First hole band in a continuum model of twisted bilayer MoTe₂ at 3.7°, with a 10 meV bias

Take a moiré period of 5.5 nm and a mass of 0.6 mₑ, rounded so that a wave p = (h, j), in reciprocal vectors 60° apart, costs 110|p|² = 110(h² + hj + j²) meV. Summing over g = (1, 0), (−1, 1), (0, −1), and with illustrative couplings, one valley's holes see −30 Σ cos(g·r + 90°) + 5 in layer 1 and −30 Σ cos(g·r − 90°) − 5 in layer 2. Tunnelling out of layer 2 multiplies by −24 Σ exp(iq·r), over q = (−1/3, −1/3), (2/3, −1/3), (−1/3, 2/3). Bloch vector k has p = k + G + K in layer 1 and k + G − K in layer 2, with K = (1/3, 1/3). G is any reciprocal vector. With bands E₁(k) ≤ E₂(k) ≤ …, bound the first one's width W and the gap Δ = min E₂ − max E₁, and test whether the band is topological.

Bounds not marked as approximate are rounded outwards (lower ones down, upper ones up), scaled squared distances up and margins down. Percentages and bounds on W and Δ come from the printed numbers.

The potential is at least −83 and the tunnelling at most 72 in norm, so H ≥ 110|p|² − 155. Using that on the waves beyond a cutoff, in the Schur complement, gives a lower matrix to set against Ritz's. At Γ and ±K, combine each wave with its turns by 120°, which takes (1, 0) to (−1, 1), and by 240°, weighted by 1, ωᵐ and ω²ᵐ, with ω = exp(2πi/3). H conserves this rotation index m, and the waves with |p|² ≤ 1/3 give these small matrices:

k | m | layer: diagonal entry | size of coupling | lowest level ≤ | with more waves
Γ | 0 | 1: 110/3 + 5 − 30 cos 90° = 125/3; 2: 110/3 − 5 − 30 cos 90° = 95/3 | 48 | −11.5 | [−16.4, −16.3]
Γ | 1 | 1: 110/3 + 5 − 30 cos 210° ≈ 67.65; 2: 110/3 − 5 − 30 cos 210° ≈ 57.65 | 24 | 38.2 | [17.5, 17.6]
Γ | 2 | 1: 110/3 + 5 − 30 cos 330° ≈ 15.69; 2: 110/3 − 5 − 30 cos 330° ≈ 5.69 | 24 | −13.8 | [−15.8, −15.7]
K | 0 | 1: 110/3 + 5 − 30 cos 90° = 125/3; 2: −5 | 24√3 | −29.3 | [−37.5, −37.4]
K | 1 | 1: 110/3 + 5 − 30 cos 330° ≈ 15.69 | – | 15.7 | [0.7, 0.8]
K | 2 | 1: 110/3 + 5 − 30 cos 210° ≈ 67.65 | – | 67.7 | [34.0, 34.1]
−K | 0 | 1: 5; 2: 110/3 − 5 − 30 cos 90° = 95/3 | 24√3 | −25.3 | [−33.1, −33.0]
−K | 1 | 2: 110/3 − 5 − 30 cos 330° ≈ 5.69 | – | 5.7 | [−8.1, −8.0]
−K | 2 | 2: 110/3 − 5 − 30 cos 210° ≈ 57.65 | – | 57.7 | [29.2, 29.3]

In the whole zone |k| ≤ 1/√3, and one lower matrix serves for all levels below 2 if the omitted waves lie higher:

waves | omitted waves at least | upper − lower for E₁ and E₂ at the corners
24 | 110(√(13/3) − 1/√3)² − 155 ≈ 94 | up to about 2.0
42 | 110(√(19/3) − 1/√3)² − 155 ≈ 259 | up to about 0.033
72 | 110(√(31/3) − 1/√3)² − 155 ≈ 610 | up to about 8.0×10⁻⁵

The rotations and a mirror with complex conjugation leave 1/6 of the zone, a triangle with corners Γ = (0, 0), K′ = (2/3, −1/3) and K = (1/3, 1/3) (K′ is equivalent to −K). Cut it into cells, and let μ ≤ E₁ be the lower matrix's least eigenvalue. For any point c, μ − 110|k − c|² is concave in k, so its least value at the corners bounds the whole cell. With rounded entries, four triangles give E₁ ≥ −41.1:

corners | μ there | c | 110 × squared distance to c | least difference
Γ, (1/3, −1/6), (1/6, 1/6) | −16.4, −29.4, −31.8 | (0.23, 0.04) | 7.1, 3.6, 1.4 | −33.2
(1/6, 1/6), (1/3, −1/6), K | −31.8, −29.4, −37.5 | (0.33, 0.16) | 2.9, 11.7, 3.4 | −41.1
(1/3, −1/6), (1/2, 0), K | −29.4, −34.1, −37.5 | (0.33, 0.16) | 11.7, 3.1, 3.4 | −41.1
(1/3, −1/6), K′, (1/2, 0) | −29.4, −33.1, −34.1 | (0.57, −0.15) | 6.7, 2.8, 1.9 | −36.1

From above, freeze each cell's lowest state at its centre. Its energy is convex in k, so the corners prove E₁ ≤ −14.8:

corners | frozen state's energy there
Γ, (1/6, −1/12), (1/6, 1/6) | −14.8, −21.0, −29.0
(1/6, −1/12), (1/3, −1/6), (1/6, 1/6) | −22.3, −26.5, −26.6
(1/6, 1/6), (1/3, −1/6), K | −31.1, −19.8, −34.0
(1/3, −1/6), K′, K | −25.7, −24.5, −24.0

E₂ is bounded from below like E₁, after adding to the lower matrix a large multiple of the projector on the centre's lowest state, which has rank one. Conversely, E₁ ≤ −37.498 at K, E₁ ≥ −16.309 at Γ and E₂ ≤ −15.758 at Γ, so Δ ≤ 0.551 and W ≥ 21.189. The slack is the distance to that, as a share of it. Now bisect the worst cell repeatedly, each half keeping its parent's bound if that is better. Here the corner values and distances aren't rounded.

triangles, at most | min E₁ ≥ | max E₁ ≤ | min E₂ ≥ | W ≤ | slack | time
4 | −41.0 | −14.8 | −16.2 | 26.2 | 24% | 0.2 s
16 | −37.519 | −16.283 | −15.798 | 21.236 | 0.22% | 0.7 s

So 21.189 ≤ W ≤ 21.236 and 0.485 ≤ Δ ≤ 0.551 meV. The band is isolated, with Δ/W ≥ 0.022, and has m = 0, 0 and 0 at Γ, K and −K. Up to sign, their sum is the Chern number modulo 3, so that is a multiple of 3, perhaps zero.

As the phase varies from its 90°, these are the lowest state's m and the least margin by which it lies below the next:

phase | Γ | K | −K
10° | 0, by 67 | 0, by 87 | 0, by 81
40° | 0, by 50 | 0, by 73 | 0, by 65
70° | 0, by 20 | 0, by 51 | 0, by 39
100° | 2, by 8.3 | 0, by 34 | 0, by 19
130° | 2, by 25 | 0, by 29 | 0, by 13
160° | 2, by 15 | 0, by 33 | 0, by 18

So bands 1 and 2 touch at Γ between 70 and 100°.